Raising a lower bound with dressed operators: 8 electrons in 7 orbitals of NiH(CN)₃²⁻ with its Ni–C3, Ni–C5 and Ni–C7 bonds stretched to 2.50 Å

NiH(CN)₃²⁻, square planar at the metal, with its Ni–C3, Ni–C5 and Ni–C7 bonds stretched from 1.84 to 2.50 Å. It lies in the yz plane. Bond lengths in Å: Ni–H 1.52; C5–N6 1.17. We keep 8 electrons in 7 localized RHF/6-31G orbitals, and freeze the other 62. Filled in the mean field: 1 = sp(C5), 2 = sp(C7), 3 = σ(Ni–H), 4 = πz(C5–N6). Empty: 5 = d(Ni), 6 = σ*(Ni–H), 7 = π*(C5–N6).

Let a_p and b_p remove an up and a down electron from orbital p, and E_pq = a_p†a_q + b_p†b_q. Then H = Σ h_pq E_pq + ½ Σ (pq|rs) (E_pq E_rs − δ_qr E_ps) is defined by these rounded integrals, with h_pq = h_qp and (pq|rs) = (qp|rs) = (rs|pq). Any others are set to zero. That can drop small repulsion integrals, apart from their mean field, which we add to h. With that and the rounding, this H is only a model of the active space. Energies are in millihartree.
h11 = −2238, h22 = −1729, h33 = −1880, h44 = −1883, h55 = −1633, h66 = −1266, h77 = −1643, h12 = −3, h13 = −18, h14 = −16, h15 = −60, h16 = 96, h17 = −25, h23 = −18, h24 = 1, h25 = 28, h26 = 30, h34 = −14, h35 = −33, h36 = 29, h37 = −3, h46 = −3, h47 = −215, h56 = −30, h57 = −3, h67 = −2
(11|11) = 593, (11|22) = 136, (11|33) = 218, (11|44) = 370, (11|55) = 282, (11|66) = 240, (11|77) = 447, (22|22) = 593, (22|33) = 218, (22|44) = 103, (22|55) = 282, (22|66) = 240, (22|77) = 110, (33|33) = 545, (33|44) = 152, (33|55) = 365, (33|66) = 339, (33|77) = 167, (44|44) = 514, (44|55) = 175, (44|66) = 163, (44|77) = 511, (55|55) = 762, (55|66) = 398, (55|77) = 198, (66|66) = 325, (66|77) = 181, (77|77) = 548
(14|14) = 26, (15|15) = 24, (16|16) = 15, (17|17) = 56, (25|25) = 24, (26|26) = 15, (35|35) = 31, (36|36) = 64, (47|47) = 151, (56|56) = 55, (57|57) = 3
(11|15) = 60, (11|16) = −56, (11|23) = −3, (11|25) = −15, (11|26) = 4, (11|34) = 3, (11|35) = 8, (11|36) = 13, (11|37) = 7, (11|47) = 115, (11|56) = −10, (22|13) = −3, (22|15) = −15, (22|16) = 4, (22|25) = 60, (22|26) = −56, (22|35) = 8, (22|36) = 13, (22|37) = −4, (22|47) = 12, (22|56) = −10, (33|13) = −8, (33|14) = 8, (33|15) = −21, (33|16) = 8, (33|17) = 13, (33|23) = −8, (33|25) = −21, (33|26) = 8, (33|36) = −88, (33|37) = −15, (33|47) = 25, (33|56) = 56, (33|57) = 3, (33|67) = 9, (44|15) = 39, (44|16) = −32, (44|25) = −8, (44|26) = 3, (44|36) = 4, (44|37) = 9, (44|46) = 3, (44|47) = −54, (44|56) = −8, (55|12) = 6, (55|13) = −8, (55|15) = −60, (55|16) = −5, (55|23) = −8, (55|25) = −60, (55|26) = −5, (55|35) = 114, (55|36) = 64, (55|37) = −3, (55|45) = −3, (55|47) = 36, (55|56) = 150, (66|12) = 3, (66|13) = −4, (66|15) = −21, (66|16) = 3, (66|23) = −4, (66|25) = −21, (66|26) = 3, (66|35) = 29, (66|36) = −8, (66|37) = −6, (66|47) = 30, (66|56) = 51, (77|15) = 52, (77|16) = −44, (77|25) = −9, (77|26) = 3, (77|36) = 5, (77|37) = 9, (77|46) = 3, (77|47) = −5, (77|56) = −11
(13|17) = 3, (13|36) = 3, (13|56) = −4, (14|17) = 36, (14|45) = 5, (14|46) = −3, (14|57) = 7, (14|67) = −6, (15|16) = −15, (15|25) = 6, (15|35) = −13, (15|36) = −7, (15|47) = 17, (15|56) = −20, (16|36) = −3, (16|47) = −17, (17|36) = −3, (17|45) = 7, (17|46) = −5, (17|57) = 11, (17|67) = −8, (23|36) = 3, (23|56) = −4, (25|26) = −15, (25|35) = −13, (25|36) = −7, (25|56) = −20, (26|36) = −3, (34|47) = 4, (35|36) = 27, (35|56) = 34, (36|37) = 6, (36|56) = 8, (36|67) = −4, (47|56) = −4

E₀ is the lowest energy of this finite-basis H for 8 electrons with total spin 0. ⟨H⟩ is linear in the moments γ_pq = ⟨E_pq⟩ and Γ(pq|rs) = ⟨E_pq E_rs⟩ − δ_qr γ_ps, the spin-free one- and two-electron reduced density matrices (RDMs). As H is real, we can take the state to be real, with γ_pq = γ_qp and Γ(pq|rs) = Γ(rs|pq) = Γ(qp|sr). Minimizing ⟨H⟩ over all values of the moments that meet a chosen set of necessary conditions is a semidefinite program, and gives a lower bound (the variational 2-RDM method, or bootstrap).

Our operators are the excitations E_pq, the triplet excitations M_pq = √6 b_p†a_q, the singlet pairs S_pq = b_q a_p + b_p a_q, the triplet pairs T_pq = √6 a_q a_p, the hole pairs S† and T†, and c_p = √2 a_p and c†. The square roots only clear fractions. Averaging a state over all directions of its spin leaves γ and Γ unchanged, so we always do so, for trial states too. Then γ and Γ determine the averages of our operators' products. Normal ordering gives
⟨E_pq†E_rs⟩ = δ_pr γ_qs + Γ(qp|rs)
⟨M_pq†M_rs⟩ = 3δ_pr γ_qs − Γ(qp|rs) − 2Γ(qs|rp)
⟨S_pq†S_rs⟩ = Γ(pr|qs) + Γ(ps|qr)
⟨T_pq†T_rs⟩ = Γ(pr|qs) − Γ(ps|qr)
For holes, add 2δ_pq w_rs + 2δ_rs w_pq − δ_ps w_rq − δ_rq w_ps to each Γ(pq|rs), where w = δ − γ.

The N-representability conditions that we impose are:
- Sum rules, two for the number of electrons and one for the total spin: Σ γ_pp = 8, Σ_r Γ(pq|rr) = 7γ_pq and Σ_r Γ(pr|rq) = −2γ_pq.
- Box bounds: 0 ≤ γ_pp ≤ 2, 0 ≤ Γ(pp|qq) ≤ 4, and any other γ is within ±1 and Γ within ±2.
- ⟨A†A⟩ ≥ 0 for each single operator A above.
- The square O†O has ⟨O†O⟩ ≥ 0 for every real combination O of the operators in a chosen basis, so that their moment matrix ⟨A†B⟩ is positive semidefinite. It has a block for each type of operator, and the constant 1 counts as type E. Complete blocks give the P (S, T), Q (S†, T†) and G (E, M) conditions.

This H is small enough to diagonalize, so we do that first. To make a trial state, we take the main kets of the exact lowest state, and optimize and round their amplitudes. This trial state, which we don't normalize, gives an upper bound. In its kets, pq creates the singlet pair a_p†b_q† + a_q†b_p†, and pp creates a_p†b_p†.
ψ = 200|11 22 33 44⟩ − 34|11 22 33 77⟩ − 11|11 22 44 66⟩ − 9|22 33 44 77⟩ + 6|11 22 35 44⟩ − 5|11 22 44 55⟩ − 5|11 22 44 56⟩ − 4|11 33 44 55⟩ − 4|22 33 44 55⟩ + 3|11 22 33 47⟩ − 3|11 23 44 55⟩ − 3|13 22 44 55⟩ − 3|15 22 33 44⟩ + 3|16 22 33 47⟩ + 2|11 22 66 77⟩ − 2|11 25 33 44⟩ + 2|11 33 44 56⟩ − 2|11 33 44 66⟩ + 2|14 22 33 57⟩ + 2|17 22 33 46⟩ + 2|22 33 44 56⟩ − 2|22 33 44 66⟩ + |11 22 56 77⟩ + |11 25 36 44⟩ + |12 33 44 55⟩ − |15 22 33 47⟩ + |15 22 36 44⟩
Its energy is U ≈ −8517.328, and its correlation energy, counted from its first ket, is 38. The orbitals hold 1.99, 2.00, 1.99, 1.94, 0.01, 0.01 and 0.06 electrons. By the gap we mean U minus the lower bound, and by a gain or loss a rise or fall of the lower bound. We also solve with complete blocks beforehand, and use that bound and E₀ to judge our progress and decide when to stop.

We start with the operators that come nearest to annihilating ψ, those whose ⟨A†A⟩ in ψ is under 0.3 times its average over all states with this number and spin:
Block E: all but the constant, E11, E22, E33, E44, E51, E52, E53, E54, E61, E62, E63, E64, E71, E72, E73 and E74
Block M: all but M51, M52, M53, M54, M61, M62, M63, M64, M71, M72, M73 and M74
Block S: all but S11, S12, S13, S14, S22, S23, S24, S33, S34 and S44
Block S†: all but S55†, S56†, S57†, S66†, S67† and S77†
Block T: all but T12, T13, T14, T23, T24 and T34
Block T†: all but T56†, T57† and T67†
Block c: c5, c6, c7
Block c†: c1†, c2†, c3†, c4†
The bound is then −9909.

The solver's cost grows with the size of the moment matrix, so here we add dressed operators: fixed combinations of up to 4 terms, each of which takes only one row. To find candidates, we take the matrix that each block would have if it were complete, as 1 − θ times its value at the minimizer plus θ times its value in ψ. We search it for small submatrices with a negative eigenvalue, and round the lowest eigenvectors of the most promising. There are three ways to use each: imposing only its own square, adding it to the basis as one operator, so that it can mix with the others in its block, and adding each of its terms separately. Each way includes the one before. At each step we try each candidate as one operator, and keep the one that gains most. Afterwards we compare the three ways for the winner and a random sample of the others. Choices are made before rounding, and ties or very near ties are broken arbitrarily. Gains, losses and computed bounds follow from the rounded gaps, so a very small gain or loss shows as zero. Moments, matrix entries, weights and other diagnostics are each rounded from unrounded values, so they can disagree in the last digits, or show as zero when small. Numbers are computed in floating point unless they are called proved. Proved bounds are rounded outwards, and the windows between them come from the printed numbers, as do percentages. By the minimizer we mean the optimal moments, taken near their analytic centre if they aren't unique.

The dual solution is a certificate: it writes ⟨H⟩ as the bound plus nonnegative terms, such as weighted squares. A term's slack is its value in ψ, so the slacks add up to the gap and show where the bound, or ψ, falls short. In a tight certificate, an operator's square can therefore have a large weight only if the operator nearly annihilates ψ. A certificate's split into squares isn't unique, so squares that we quote in different places can come from different splits.

Step 1. The gap is 1392. We try 36 candidates, and show 5.
Slack in each block or other part of the certificate, leaving out any that rounds to zero: box bounds 1356, single operators 5, E 13, M 2, S 3, S† 10, T† 3.
Terms with most slack, taking at most one from each block: 151(2 + Γ(47|47)) has 253; 64(2 + Γ(36|36)) has 121; 56(2 + Γ(17|17)) has 107.
The off-diagonal moments that lower the minimizer's energy most, relative to ψ, are γ47 = 1 (0.02 in ψ; coefficient −430 in ⟨H⟩, counting every term with this moment), Γ(47|47) = −2 (−0.33 in ψ; coefficient 151 in ⟨H⟩) and Γ(15|44) = −2 (−0.06 in ψ; coefficient 78 in ⟨H⟩).
The minimizer has Γ(47|47) = −2 (−0.33 in ψ; coefficient 151 in ⟨H⟩), γ44 = 2, γ77 = 0, Γ(44|44) = 2 and Γ(77|77) = 0. For O = S44† + 0.6 S77†,
⟨O†O⟩ = [4 − 4γ44 + 2Γ(44|44)] + 0.36[4 − 4γ77 + 2Γ(77|77)] + 2.4Γ(47|47) = 0.00 + 1.44 − 4.80 = −3.36, against 0.72 in ψ.
θ | O | ⟨O†O⟩ | in ψ | gain from its square | as one operator | as separate terms
0.7 | E35 + E36 + 0.5 E53 + 0.5 E63 | −7.0 | 0.76 | 189 | 320 | 494
0.7 | S56† − 0.9 S11† − 0.9 S22† + 0.9 S33† | −20 | 1.7 | 164 | 232 | 232
0 | S44† + 0.6 S77† | −3.4 | 0.72 | 212 | 380 | 380
0 | c5 + 0.4 c1 − 0.4 c3 | −1.0 | 0.58 | 3 | 8 | 10
0.7 | c1† − c3† − 0.3 c5† − 0.3 c7† | −2.0 | 0.33 | 7 | 8 | 10
We keep S44† + 0.6 S77†.

Step 2. The gap is 1012. We try 34 candidates, and show 5.
The minimizer has γ15 = −0.99 (−0.03 in ψ; coefficient −120 in ⟨H⟩) and γ35 = 0.99 (0.06 in ψ; coefficient −66 in ⟨H⟩). For A = T17†, B = T37† and C = T57†,
⟨A†A⟩ = 6 − 3γ11 − 3γ77 + Γ(11|77) − Γ(17|71) = 0.00
⟨A†B⟩ = −3γ13 + Γ(13|77) − Γ(17|73) = −0.01, ⟨B†B⟩ = 6 − 3γ33 − 3γ77 + Γ(33|77) − Γ(37|73) = 0.10
⟨A†C⟩ = −3γ15 + Γ(15|77) − Γ(17|75) = 2.98, ⟨B†C⟩ = −3γ35 + Γ(35|77) − Γ(37|75) = −2.99, ⟨C†C⟩ = 6 − 3γ55 − 3γ77 + Γ(55|77) − Γ(57|75) = 5.57
So O = A − B − 0.7C has ⟨O†O⟩ = −5.5, against 2.5 in ψ.
θ | O | ⟨O†O⟩ | in ψ | gain from its square | as one operator | as separate terms
0.7 | E35 + E36 + 0.5 E53 + 0.5 E63 | −6.9 | 0.76 | 187 | 309 | 481
0.7 | S55 + S66 − 0.7 S13 − 0.7 S23 | −20 | 1.8 | 44 | 127 | 130
0 | S22† + S33† + 0.8 S55† + 0.8 S66† | −21 | 4.4 | 119 | 289 | 481
0 | T17† − T37† − 0.7 T57† | −5.5 | 2.5 | 3 | 3 | 3
0 | c3† + 0.6 c2† − 0.6 c6† + 0.4 c5† | −1.6 | 1.0 | 2 | 3 | 6
We keep E35 + E36 + 0.5 E53 + 0.5 E63. Since E36 takes an electron from the nearly empty σ*(Ni–H), it nearly annihilates ψ, and its square averages to only 0.0076 there.

Step 3. The gap is 703. We try 32 candidates, and show 6.
Terms with most slack: 34(2 + Γ(15|47)) has 67; 34(2 − Γ(16|47)) has 67.
Off the diagonal, the energy is lowered most by Γ(15|44) = −2 (−0.06 in ψ; coefficient 78 in ⟨H⟩), Γ(16|44) = 1.91 (0.00 in ψ; coefficient −64 in ⟨H⟩) and Γ(36|36) = −2 (−0.11 in ψ; coefficient 64 in ⟨H⟩).
The minimizer has Γ(15|16) = 2 (0.02 in ψ; coefficient −30 in ⟨H⟩) and Γ(25|26) = 2 (0.02 in ψ; coefficient −30 in ⟨H⟩). For A = S11†, B = S22†, C = S56† and D = S55†,
⟨A†A⟩ = 4 − 4γ11 + 2Γ(11|11) = 0.06
⟨A†B⟩ = 2Γ(12|12) = 0.00, ⟨B†B⟩ = 4 − 4γ22 + 2Γ(22|22) = 0.00
⟨A†C⟩ = 2Γ(15|16) = 4, ⟨B†C⟩ = 2Γ(25|26) = 4, ⟨C†C⟩ = 2 − γ55 − γ66 + Γ(55|66) + Γ(56|65) = 1.86
⟨A†D⟩ = 2Γ(15|15) = −4, ⟨B†D⟩ = 2Γ(25|25) = −4, ⟨C†D⟩ = −2γ56 + 2Γ(55|56) = −0.03, ⟨D†D⟩ = 4 − 4γ55 + 2Γ(55|55) = 3.56
So O = A + B − 0.9C + 0.8D has ⟨O†O⟩ = −23, against 3.8 in ψ.
θ | O | ⟨O†O⟩ | in ψ | gain from its square | as one operator | as separate terms
0 | E26 − E37 + 0.8 E53 − 0.8 E63 | −10 | 2.5 | 20 | 172 | 172
0.7 | M16 − M36 − 0.5 M61 + 0.5 M63 | −21 | 2.6 | 21 | 84 | 266
0 | S14 + 0.8 S57 − 0.8 S67 | −11 | 1.8 | 80 | 91 | 91
0 | S56† − 0.8 S11† − 0.8 S22† | −11 | 1.9 | 103 | 223 | 223
0 | S11† + S22† − 0.9 S56† + 0.8 S55† | −23 | 3.8 | 175 | 329 | 370
0.7 | T17† − 0.9 T27† − 0.3 T57† + 0.3 T67† | −5.7 | 1.0 | 4 | 4 | 4
We keep S11† + S22† − 0.9 S56† + 0.8 S55†. Since S22† puts an electron into the nearly full sp(C7), it nearly annihilates ψ, and its square averages to only 0.0027 there.

Step 4. The gap is 374. We try 27 candidates, and show 5.
Slack by part: box bounds 318, E 31, M 1, S 2, S† 18, T 1, T† 3.
Off the diagonal, the energy is lowered most by Γ(15|47) = −2 (−0.04 in ψ; coefficient 34 in ⟨H⟩), Γ(16|47) = 2 (0.04 in ψ; coefficient −34 in ⟨H⟩), Γ(15|16) = 2 (0.02 in ψ; coefficient −30 in ⟨H⟩) and Γ(25|26) = 1.91 (0.02 in ψ; coefficient −30 in ⟨H⟩).
θ | O | ⟨O†O⟩ | in ψ | gain from its square | as one operator | as separate terms
0.7 | E16 + 0.3 E61 − 0.3 E74 | −2.1 | 0.32 | 51 | 107 | 171
0.7 | M16 − 0.3 M61 + 0.3 M74 | −6.2 | 1.0 | 52 | 75 | 129
0.7 | S14† − S33† + 0.7 S57† − 0.7 S67† | −21 | 1.8 | 44 | 119 | 119
0.7 | T56 − 0.1 T13 − 0.1 T23 | −0.92 | 0.11 | 6 | 7 | 7
0.7 | T23† + 0.9 T13† − 0.3 T56† | −2.5 | 0.50 | 5 | 7 | 7
We keep S14† − S33† + 0.7 S57† − 0.7 S67†.

Step 5. The gap is 255.3. We try 27 candidates, and show 6.
Terms with most slack: 20(2 + Γ(15|47)) has 39; 20(2 − Γ(16|47)) has 39.
Off the diagonal, the energy is lowered most by Γ(15|47) = −2 (−0.04 in ψ; coefficient 34 in ⟨H⟩), Γ(16|47) = 2 (0.04 in ψ; coefficient −34 in ⟨H⟩) and Γ(15|16) = 2.00 (0.02 in ψ; coefficient −30 in ⟨H⟩).
The minimizer has Γ(16|36) = 2 (0.00 in ψ; coefficient −6 in ⟨H⟩), Γ(26|36) = 2 (0.00 in ψ; coefficient −6 in ⟨H⟩), Γ(11|33) = 3.68, Γ(12|33) = −0.01, Γ(13|31) = −1.83, Γ(13|32) = 0.01, Γ(22|33) = 3.72, Γ(23|32) = −1.85 and Γ(66|66) = 0.01. For O = S66 − 0.6 S13 − 0.6 S23,
⟨O†O⟩ = 2Γ(66|66) + 0.36[Γ(11|33) + Γ(13|31)] + 0.36[Γ(22|33) + Γ(23|32)] − 2.4Γ(16|36) − 2.4Γ(26|36) + 0.72[Γ(12|33) + Γ(13|32)] = 0.02 + 0.67 + 0.67 − 4.80 − 4.80 + 0.00 = −8.24, against 1.4 in ψ.
θ | O | ⟨O†O⟩ | in ψ | gain from its square | as one operator | as separate terms
0.7 | E16 + 0.3 E61 − 0.3 E74 | −2.1 | 0.32 | 50.8 | 84.9 | 127.8
0 | E16 + 0.5 E61 + 0.5 E73 | −3.1 | 1.0 | 8.8 | 73.3 | 90.1
0 | S66 − 0.6 S13 − 0.6 S23 | −8.2 | 1.4 | 5.7 | 7.8 | 8.1
0.7 | S66 − 0.4 S13 − 0.4 S23 | −5.8 | 0.65 | 6.0 | 7.8 | 8.1
0.7 | S11† + S22† − 0.8 S56† | −11 | 1.2 | 10.5 | 40.2 | 40.2
0 | T13† − T14† − 0.7 T57† + 0.7 T67† | −17 | 5.6 | 17.5 | 85.5 | 86.2
We keep T13† − T14† − 0.7 T57† + 0.7 T67†.

Step 6. The gap is 169.8. We try 26 candidates, and show 6.
Slack by part: box bounds 109, E 31, M 1, S 2, S† 19, T 1, T† 7.
Terms with most slack: 15(2 + Γ(16|16)) has 30; 15(2 + Γ(26|26)) has 30; 12(2 + Γ(15|25)) has 24.
The minimizer has Γ(26|35) = −1.96 (−0.01 in ψ; coefficient 0 in ⟨H⟩) and Γ(25|36) = 0.71 (0.02 in ψ; coefficient −14 in ⟨H⟩). For A = T23† and B = T56†,
⟨A†A⟩ = 6 − 3γ22 − 3γ33 + Γ(22|33) − Γ(23|32) = 0.00
⟨A†B⟩ = Γ(25|36) − Γ(26|35) = 2.68, ⟨B†B⟩ = 6 − 3γ55 − 3γ66 + Γ(55|66) − Γ(56|65) = 5.40
So O = A − 0.4B has ⟨O†O⟩ = −1.3, against 0.93 in ψ.
θ | O | ⟨O†O⟩ | in ψ | gain from its square | as one operator | as separate terms
0.7 | M16 + 0.3 M51 − 0.3 M61 | −6.1 | 1.0 | 10.2 | 18.2 | 63.0
0 | M16 − M25 + M51 | −18 | 5.8 | 9.2 | 34.9 | 34.9
0 | M26 − 0.6 M62 | −5.1 | 2.1 | 21.3 | 52.1 | 52.1
0.7 | T56 − 0.1 T13 − 0.1 T23 | −0.92 | 0.11 | 5.5 | 5.8 | 5.9
0 | T56 − 0.4 T13 − 0.4 T23 | −2.6 | 1.9 | 3.9 | 5.8 | 5.9
0 | T23† − 0.4 T56† | −1.3 | 0.93 | 2.0 | 6.6 | 6.6
We keep M26 − 0.6 M62.

Step 7. The gap is 117.7. We try 26 candidates, and show 5.
Off the diagonal, the energy is lowered most by Γ(15|16) = 1.98 (0.02 in ψ; coefficient −30 in ⟨H⟩), Γ(36|36) = −0.71 (−0.11 in ψ; coefficient 64 in ⟨H⟩) and Γ(16|16) = −2 (−0.02 in ψ; coefficient 15 in ⟨H⟩).
The minimizer has Γ(16|16) = −2 (−0.02 in ψ; coefficient 15 in ⟨H⟩), γ11 = 1.90, γ66 = 0.10, Γ(11|66) = 0.17 and Γ(16|61) = −0.09. For O = M16 − 0.6 M61,
⟨O†O⟩ = [3γ66 − 2Γ(11|66) − Γ(16|61)] + 0.36[3γ11 − 2Γ(11|66) − Γ(16|61)] + 3.6Γ(16|16) = 0.05 + 1.96 − 7.20 = −5.19, against 2.1 in ψ.
θ | O | ⟨O†O⟩ | in ψ | gain from its square | as one operator | as separate terms
0 | E16 − 0.4 E51 + 0.4 E61 − 0.4 E63 | −3.9 | 0.92 | 9.3 | 22.9 | 51.8
0.7 | M16 + 0.3 M51 − 0.3 M61 | −6.1 | 1.0 | 10.2 | 19.2 | 47.6
0 | M16 − 0.6 M61 | −5.2 | 2.1 | 21.6 | 45.9 | 45.9
0.7 | S66 − 0.6 S56 − 0.5 S13 + 0.4 S11 | −8.6 | 1.1 | 6.1 | 9.2 | 38.9
0.7 | S11† − 0.5 S56† | −3.4 | 0.47 | 5.1 | 16.0 | 16.0
We keep M16 − 0.6 M61.

Step 8. The gap is 71.8. We try 23 candidates, and show 5.
Terms with most slack: the square of E36 − 0.35 E15 − 0.3 E25 + 0.29 E55 + … with weight 119 has 21; the square of S44† + 0.63 S11† + 0.37 S77† + 0.17 S15† + … with weight 86 has 11; the square of T14† − 0.14 T35† − 0.14 T45† − 0.14 T13† + … with weight 65 has 4.5.
Off the diagonal, the energy is lowered most by Γ(16|47) = 2 (0.04 in ψ; coefficient −34 in ⟨H⟩), Γ(36|36) = −0.72 (−0.11 in ψ; coefficient 64 in ⟨H⟩) and Γ(47|47) = −0.51 (−0.33 in ψ; coefficient 151 in ⟨H⟩).
The minimizer has Γ(36|36) = −0.72 (−0.11 in ψ; coefficient 64 in ⟨H⟩), Γ(33|33) = 1.78 and Γ(66|66) = 0.01. For O = S66 + 0.4 S33,
⟨O†O⟩ = 2Γ(66|66) + 0.32Γ(33|33) + 1.6Γ(36|36) = 0.02 + 0.57 − 1.15 = −0.56, against 0.47 in ψ.
θ | O | ⟨O†O⟩ | in ψ | gain from its square | as one operator | as separate terms
0.7 | E16 + 0.6 E15 − 0.5 E47 − 0.5 E74 | −2.6 | 0.32 | 3.3 | 7.0 | 7.0
0.7 | E16 − 0.3 E74 | −1.0 | 0.15 | 3.4 | 7.0 | 7.0
0 | S66 + 0.4 S33 | −0.56 | 0.47 | 2.9 | 10.3 | 10.3
0.7 | S66 + 0.1 S33 + 0.04 S22 | −0.25 | 0.012 | 4.0 | 9.5 | 11.7
0.7 | S33† + 0.1 S66† + 0.04 S55† | −0.23 | 0.014 | 7.4 | 15.0 | 24.4
We keep S33† + 0.1 S66† + 0.04 S55†. To see why S33† and S66† go together, note that S33†|11 22 44 66⟩ = S66†|11 22 33 44⟩. These kets have amplitudes −11 and 200 in ψ, so they cancel in S33† + 0.055 S66†. Its square averages to 0.0075 in ψ, against 0.019 for S33† alone.

Step 9. The gap is 56.8. We try 23 candidates, and show 5.
Slack by part: box bounds 4, E 21, M 5, S 2, S† 17, T 1, T† 7.
The minimizer has Γ(16|47) = 2 (0.04 in ψ; coefficient −34 in ⟨H⟩) and Γ(15|47) = 1.45 (−0.04 in ψ; coefficient 34 in ⟨H⟩). For A = E16, B = E74 and C = E15,
⟨A†A⟩ = γ66 + Γ(16|61) = 0.01
⟨A†B⟩ = Γ(16|47) = 2, ⟨B†B⟩ = γ44 + Γ(47|74) = 1.86
⟨A†C⟩ = γ56 + Γ(15|61) = −0.01, ⟨B†C⟩ = Γ(15|47) = 1.45, ⟨C†C⟩ = γ55 + Γ(15|51) = 0.11
So O = A − 0.8B + 0.7C has ⟨O†O⟩ = −3.6, against 1.2 in ψ.
θ | O | ⟨O†O⟩ | in ψ | gain from its square | as one operator | as separate terms
0 | E16 − 0.8 E74 + 0.7 E15 | −3.6 | 1.2 | 2.6 | 7.7 | 7.7
0.7 | S77 + 0.2 S44 | −0.12 | 0.012 | 3.4 | 5.1 | 5.1
0 | S12† + S33† + 0.4 S56† + 0.3 S55† | −0.39 | 0.55 | 0.6 | 9.4 | 9.4
0.7 | T67 − 0.2 T14 | −1.1 | 0.22 | 3.6 | 3.9 | 3.9
0.7 | T14† − 0.2 T67† | −1.2 | 0.22 | 3.8 | 4.5 | 4.5
We keep S12† + S33† + 0.4 S56† + 0.3 S55†.

Step 10. The gap is 47.4. We try 24 candidates, and show 5.
Terms with most slack: the square of E77 − 0.93 E55 − 0.7 E66 + 0.59 E15 + … with weight 61 has 9; the square of S44† + 0.73 S11† + 0.35 S77† + 0.17 S15† + … with weight 84 has 8; the square of T14† − 0.13 T45† − 0.13 T13† − 0.11 T35† + … with weight 69 has 4.2.
The minimizer has Γ(47|47) = −0.47 (−0.33 in ψ; coefficient 151 in ⟨H⟩), Γ(17|17) = −0.21 (−0.09 in ψ; coefficient 56 in ⟨H⟩), Γ(11|11) = 1.90, Γ(14|14) = 0.06, Γ(44|44) = 1.86 and Γ(77|77) = 0.05. For O = S77 + 0.2 S44 + 0.1 S11,
⟨O†O⟩ = 2Γ(77|77) + 0.08Γ(44|44) + 0.02Γ(11|11) + 0.8Γ(47|47) + 0.4Γ(17|17) + 0.08Γ(14|14) = 0.100 + 0.149 + 0.038 − 0.376 − 0.084 + 0.005 = −0.168, against 0.019 in ψ.
θ | O | ⟨O†O⟩ | in ψ | gain from its square | as one operator | as separate terms
0.7 | E16 + 0.6 E15 − 0.5 E47 − 0.5 E74 | −2.6 | 0.32 | 3.2 | 7.4 | 7.4
0.7 | M46 + 0.1 M71 | −0.37 | 0.043 | 2.3 | 4.5 | 4.5
0 | S77 + 0.2 S44 + 0.1 S11 | −0.17 | 0.019 | 5.5 | 7.7 | 8.0
0.7 | S14† + 0.6 S17† − 0.08 S67† | −0.028 | 0.0070 | 0.4 | 1.1 | 1.1
0.7 | T67 − 0.2 T14 | −1.1 | 0.22 | 3.6 | 4.0 | 4.0
We keep S77 + 0.2 S44 + 0.1 S11. Note that S77|11 22 33 77⟩ = S44|11 22 33 44⟩. These kets have amplitudes −34 and 200 in ψ, so they cancel in S77 + 0.17 S44. Its square averages to 0.0086 in ψ, against 0.12 for S77 alone.

Step 11. The gap is 39.7. We try 23 candidates, and show 6.
The minimizer has Γ(16|47) = 2 (0.04 in ψ; coefficient −34 in ⟨H⟩). For A = S67, B = S45, C = S14 and D = S13,
⟨A†A⟩ = Γ(66|77) + Γ(67|76) = 0.059
⟨A†B⟩ = Γ(46|57) + Γ(47|56) = 0.017, ⟨B†B⟩ = Γ(44|55) + Γ(45|54) = 0.12
⟨A†C⟩ = Γ(16|47) + Γ(17|46) = 0.42, ⟨B†C⟩ = Γ(14|45) + Γ(15|44) = −0.13, ⟨C†C⟩ = Γ(11|44) + Γ(14|41) = 1.84
⟨A†D⟩ = Γ(16|37) + Γ(17|36) = −0.20, ⟨B†D⟩ = Γ(14|35) + Γ(15|34) = 0.00, ⟨C†D⟩ = Γ(11|34) + Γ(13|41) = 0.01, ⟨D†D⟩ = Γ(11|33) + Γ(13|31) = 1.89
So O = A − 0.3B − 0.2C + 0.1D has ⟨O†O⟩ = −0.072, against 0.078 in ψ.
θ | O | ⟨O†O⟩ | in ψ | gain from its square | as one operator | as separate terms
0 | E16 − 0.6 E74 | −1.7 | 0.65 | 2.9 | 7.3 | 7.3
0.7 | E16 − 0.3 E74 | −1.0 | 0.15 | 3.4 | 7.3 | 7.3
0 | S67 − 0.3 S45 − 0.2 S14 + 0.1 S13 | −0.072 | 0.078 | 0.4 | 1.0 | 1.3
0.7 | S56 + 0.9 S66 + 0.4 S55 + 0.1 S33 | −0.080 | 0.0027 | 0.8 | 2.7 | 2.7
0.7 | T14† − 0.2 T67† | −1.1 | 0.22 | 3.8 | 4.4 | 4.4
0 | T14† − 0.4 T57† − 0.4 T67† | −3.3 | 1.9 | 2.7 | 4.4 | 4.4
We keep E16 − 0.6 E74.

Step 12. The gap is 32.4. We try 23 candidates, and show 5.
Slack by part: E 10.6, M 3.9, S 2.3, S† 11.2, T 0.9, T† 3.5.
Terms with most slack: the square of E77 − 0.96 E55 + 0.85 E15 − 0.8 E16 + … with weight 36 has 7; the square of S33† − 0.46 S13† − 0.34 S36† + 0.33 S22† + … with weight 69 has 5; the square of M31 + 0.6 M15 − 0.45 M47 − 0.43 M33 + … with weight 13 has 2.8.
Off the diagonal, the energy is lowered most by Γ(33|36) = 0.10 (0.00 in ψ; coefficient −176 in ⟨H⟩), Γ(15|44) = −0.21 (−0.06 in ψ; coefficient 78 in ⟨H⟩), Γ(47|47) = −0.40 (−0.33 in ψ; coefficient 151 in ⟨H⟩) and Γ(11|15) = −0.12 (−0.03 in ψ; coefficient 120 in ⟨H⟩).
The minimizer has Γ(16|37) = −0.65 (0.00 in ψ; coefficient 0 in ⟨H⟩) and Γ(17|36) = 0.36 (0.00 in ψ; coefficient −6 in ⟨H⟩). For A = T67, B = T13 and C = T14,
⟨A†A⟩ = Γ(66|77) − Γ(67|76) = 0.13
⟨A†B⟩ = Γ(16|37) − Γ(17|36) = −1.00, ⟨B†B⟩ = Γ(11|33) − Γ(13|31) = 5.67
⟨A†C⟩ = Γ(16|47) − Γ(17|46) = 0.80, ⟨B†C⟩ = Γ(11|34) − Γ(13|41) = −0.02, ⟨C†C⟩ = Γ(11|44) − Γ(14|41) = 5.37
So O = A + 0.2B − 0.1C has ⟨O†O⟩ = −0.15, against 0.29 in ψ.
θ | O | ⟨O†O⟩ | in ψ | gain from its square | as one operator | as separate terms
0.7 | E55 − E77 + 0.9 E33 − 0.9 E44 | −0.29 | 0.025 | 3.6 | 16.7 | 17.3
0.7 | M15 + 0.8 M16 + 0.8 M47 − 0.3 M74 | −1.3 | 0.16 | 1.9 | 2.2 | 2.2
0 | T67 + 0.2 T13 − 0.1 T14 | −0.15 | 0.29 | 0.2 | 0.8 | 1.1
0 | T14† − 0.1 T67† | −0.085 | 0.052 | 1.1 | 2.0 | 2.0
0.7 | T14† + 0.3 T17† − 0.05 T67† − 0.03 T57† | −0.076 | 0.018 | 1.2 | 2.0 | 2.0
We keep E55 − E77 + 0.9 E33 − 0.9 E44. The sum E44 + E77 counts the electrons in πz(C5–N6) and π*(C5–N6) together, and that number fluctuates much less than its parts: its variance is 0.0078 in ψ, against 0.11 for E44 alone.

With 12 dressed operators, the bound is −8533.06 and the gap is 15.73. We stop here to keep the program small. The operators' squares alone would leave a gap of 491, and their separate terms (17 new operators) would leave 12.09.
For comparison, a greedy search with up to 12 plain operators picks these, with the gap after each: S77† → 1012; E63 → 690; S55† → 414; M71 → 275.3; S56† → 147.9; S66† → 73.9; E74 → 46.2; S44 → 39.4; S33 → 36.1; S57† and S67† → 30.6; E44 → 27.87.

Completing every block, which gives all of P, Q and G, would leave a gap of 3.60. Adding the T1 and T2 conditions as well, ⟨O†O + OO†⟩ ≥ 0 for every cubic O, would leave 0.980.

The sum-of-squares certificate for the conditions that we chose, rounded to rational numbers and verified in exact arithmetic, proves E₀ ≥ −8533.06. These are some of its main squares:
weight | operator | slack
128 | S33† − 0.3 S13† − 0.25 S23† − 0.23 S36† + … | 1.1
120 | S47† − 0.4 S44† + 0.18 S11† − 0.12 S16† + … | 0.2
119 | S14† − 0.1 S27† − 0.08 S37† + 0.06 S57† + … | 0.6
99 | S11† − 0.27 S33† + 0.19 S15† + 0.17 S44† + … | 0.9
87 | E47 + 0.36 E15 − 0.36 E16 + 0.22 E74 + … | 0.6
84 | E36 − 0.38 E25 + 0.29 E26 − 0.15 E15 + … | 1.2
Note that S14†|14 22 33 57⟩ = −2 S57†|11 22 33 44⟩ and S14†|15 22 33 47⟩ = S57†|11 22 33 44⟩. In ψ, |14 22 33 57⟩, |15 22 33 47⟩ and |11 22 33 44⟩ have amplitudes 2, −1 and 200, so they cancel in S14† + 0.025 S57†. Its square averages to 0.0012 in ψ, against 0.0024 for S14† alone.

With the trial state, we have proved −8533.06 ≤ E₀ ≤ −8517.32, a window of 15.74, or 41% of ψ's correlation energy. Our earlier diagonalization gave E₀ ≈ −8518.29, so the lower bound is off by 14.77 and the upper by 0.97.